Ground-state bootstrap of a Kerr oscillator with one-, two- and three-photon driving

A bosonic mode a has, with no cut-off on the number of quanta,
  H = a†²a² − 2a†a − 0.5(a† + a) − 0.25(a†² + a²) + 0.5(a†³ + a³).
Bound its lowest eigenvalue E₀ on both sides.

Bounds, including derived ones, are rounded outwards (lower ones down, upper ones up). Widths, growth factors and percentages come from the printed numbers, and keep two significant digits.

Means are taken in a ground state, averaged over complex conjugation, so they are real. The equation of motion is
  [a, H] = 2a†a² + 1.5a†² − 0.5a† − 2a − 0.5
For y(m, n) = ⟨a†ᵐaⁿ⟩, stationarity is the recursion
  2(m − n) y(m + 1, n + 1) − 1.5n y(m + 2, n − 1) + 1.5m y(m − 1, n + 2) + 0.5n y(m + 1, n − 1) + (m − n)(m + n − 3) y(m, n) − 0.5m y(m − 1, n + 1) − 1.5n(n − 1) y(m + 1, n − 2) + 0.5n y(m, n − 1) − 0.5m y(m − 1, n) + 1.5m(m − 1) y(m − 2, n + 1) + 0.25n(n − 1) y(m, n − 2) − 0.25m(m − 1) y(m − 2, n) − 0.5n(n − 2)(n − 1) y(m, n − 3) + 0.5m(m − 2)(m − 1) y(m − 3, n) = 0
Some of its first cases, as ⟨[O, H]⟩ = 0, are
  O = a: 2⟨a†a²⟩ + 1.5⟨a²⟩ − 2.5⟨a⟩ − 0.5 = 0
  O = a²: 4⟨a†a³⟩ + 3⟨a†a²⟩ − 2⟨a²⟩ − ⟨a†a⟩ + 2⟨a⟩ − 0.5 = 0
  O = a†a²: 2⟨a†²a³⟩ − 1.5⟨a⁴⟩ + 3⟨a†a³⟩ + 0.5⟨a³⟩ − ⟨a†a²⟩ + 3.5⟨a²⟩ − ⟨a†a⟩ − 0.5⟨a⟩ = 0
  O = a³: 6⟨a†a⁴⟩ + 4.5⟨a†²a²⟩ − 1.5⟨a†a²⟩ − 1.5⟨a²⟩ + 9⟨a†a⟩ − 1.5⟨a⟩ + 3 = 0
No operator lowers the ground energy, so ⟨O†[H, O]⟩ ≥ 0:
  O = a: −2⟨a†²a²⟩ − 1.5⟨a³⟩ + 0.5⟨a²⟩ + 2⟨a†a⟩ + 0.5⟨a⟩ ≥ 0
  O = a†: 2⟨a†²a²⟩ + 1.5⟨a³⟩ − 0.5⟨a²⟩ + 2⟨a†a⟩ − 0.5⟨a⟩ − 2 ≥ 0
  O = a†a: −4.5⟨a³⟩ + ⟨a²⟩ + 0.5⟨a⟩ ≥ 0
  O = a²: −4⟨a†³a³⟩ − 3⟨a†a⁴⟩ + ⟨a†a³⟩ + 2⟨a†²a²⟩ − 3⟨a³⟩ + ⟨a†a²⟩ + 0.5⟨a²⟩ ≥ 0
  O = a†²: 4⟨a†³a³⟩ + 3⟨a†a⁴⟩ − ⟨a†a³⟩ + 22⟨a†²a²⟩ + 9⟨a³⟩ − ⟨a†a²⟩ − 2.5⟨a²⟩ + 16⟨a†a⟩ − 2⟨a⟩ − 4 ≥ 0

For a short certificate, H equals −5.4 + v†Gv, where the positive pivots of G's Gaussian elimination show that it is a sum of squares:
  v = (a², a†a, a, a†, 1), G = [0.454, 0, −0.145, 0.5, −0.094; 0, 0.546, 0.137, 0.008, −1.6; −0.145, 0.137, 0.098, −0.156, −0.376; 0.5, 0.008, −0.156, 0.556, −0.132; −0.094, −1.6, −0.376, −0.132, 4.844], pivots ≈ 0.45, 0.55, 0.017, 0.0051, 0.13
So E₀ ≥ −5.4. With squares only, the optimum has ⟨(a†a − 2)(a†a − 3)⟩ = −0.10, which no whole number of quanta allows. Imposing (a†a − 1)(a†a − 2) ≥ 0, (a†a − 2)(a†a − 3) ≥ 0 and (a†a − 3)(a†a − 4) ≥ 0, chosen near the mean number of quanta that diagonalization gives, closes 0.89% of its distance from the best upper bound found below.

By themselves, squares O†O with O above degree 2 add nothing, since their leading terms can't cancel. They count in the rows that impose both ⟨O†O⟩ ≥ 0 and ⟨O†[H, O]⟩ ≥ 0, which do not use the products. The table has the least and greatest ⟨H⟩ that the constraints allow, for all O up to a degree, from exactly checked semidefinite duals. The width between them is relative to 0.686, the best upper bound's gain over the best coherent state, whose energy is about −3.217.

constraints | free moments | lower | upper | width | seconds
squares only | 8 | −5.143 | none | — | 0.01
squares and such products | 8 | −5.132 | none | — | 0.02
both, degree 2 | 8 | −5.143 | −0.876 | 6.2 | 0.02
both, degree 3 | 11 | −4.092 | −1.645 | 3.6 | 0.04
both, degree 4 | 14 | −3.90343 | −3.012 | 1.3 | 0.06
both, degree 5 | 17 | −3.903068002 | −3.9030654 | 3.8×10⁻⁶ | 0.1
both, degree 6 | 20 | −3.903068002 | −3.903068001 | 1.5×10⁻⁹ | 0.4

A trial state with 70 oscillator states gives E₀ ≤ −3.903068001. With constraints left out at degree 5, and a looser tolerance that alone can cost up to 7×10⁻⁹, each bound's distance from the opposite end of the best interval, [−3.903068002, −3.903068001], grows by the factor in brackets:

restriction | lower | upper
O above degree 2 only annihilates | −4.186 (×2.8×10⁸) | −2.208 (×6.5×10⁵)
O above degree 2 has at most one creation operator | −3.9050 (×1.9×10⁶) | −3.036 (×3.3×10⁵)
⟨O†[H, O]⟩ ≥ 0 only to degree 4, stationarity kept | −3.903068009 (×8.0) | −3.8995 (×1400)
⟨O†O⟩ only to degree 4 | −3.90306895 (×950) | −3.821 (×32000)

With ⟨H⟩ at most the trial state's energy, the constraints bound other means, beside uncertified values.

mean of | certified at degree 5 | an optimum with squares only
a†a | [2.04922, 2.04923] | 2.74
a†²a² | [3.30560, 3.30561] | 4.87
a† + a | [1.98426, 1.98427] | 0.79
a†² + a² | [−0.32234, −0.32233] | 0.16

The best coherent state, rounded to a = 0.9 + 1.1i, gives E₀ ≤ −3.197. On the Fock states |1⟩, |2⟩, |3⟩, |4⟩, |5⟩,
  H = [−2, −0.5√2, −0.25√6, √6, 0; −0.5√2, −2, −0.5√3, −0.5√3, √15; −0.25√6, −0.5√3, 0, −1, −0.5√5; √6, −0.5√3, −1, 4, −0.5√5; 0, √15, −0.5√5, −0.5√5, 10],
and the vector (0.69, 1, 0.24, −0.12, −0.27) gives E₀ ≤ −3.65. The ratio ⟨a†²a²⟩/⟨a†a⟩² is in [0.7871, 0.7872], so the number distribution is narrower than Poisson's. The variance of a + a† is in [0.8387, 0.8389], below the vacuum's 1.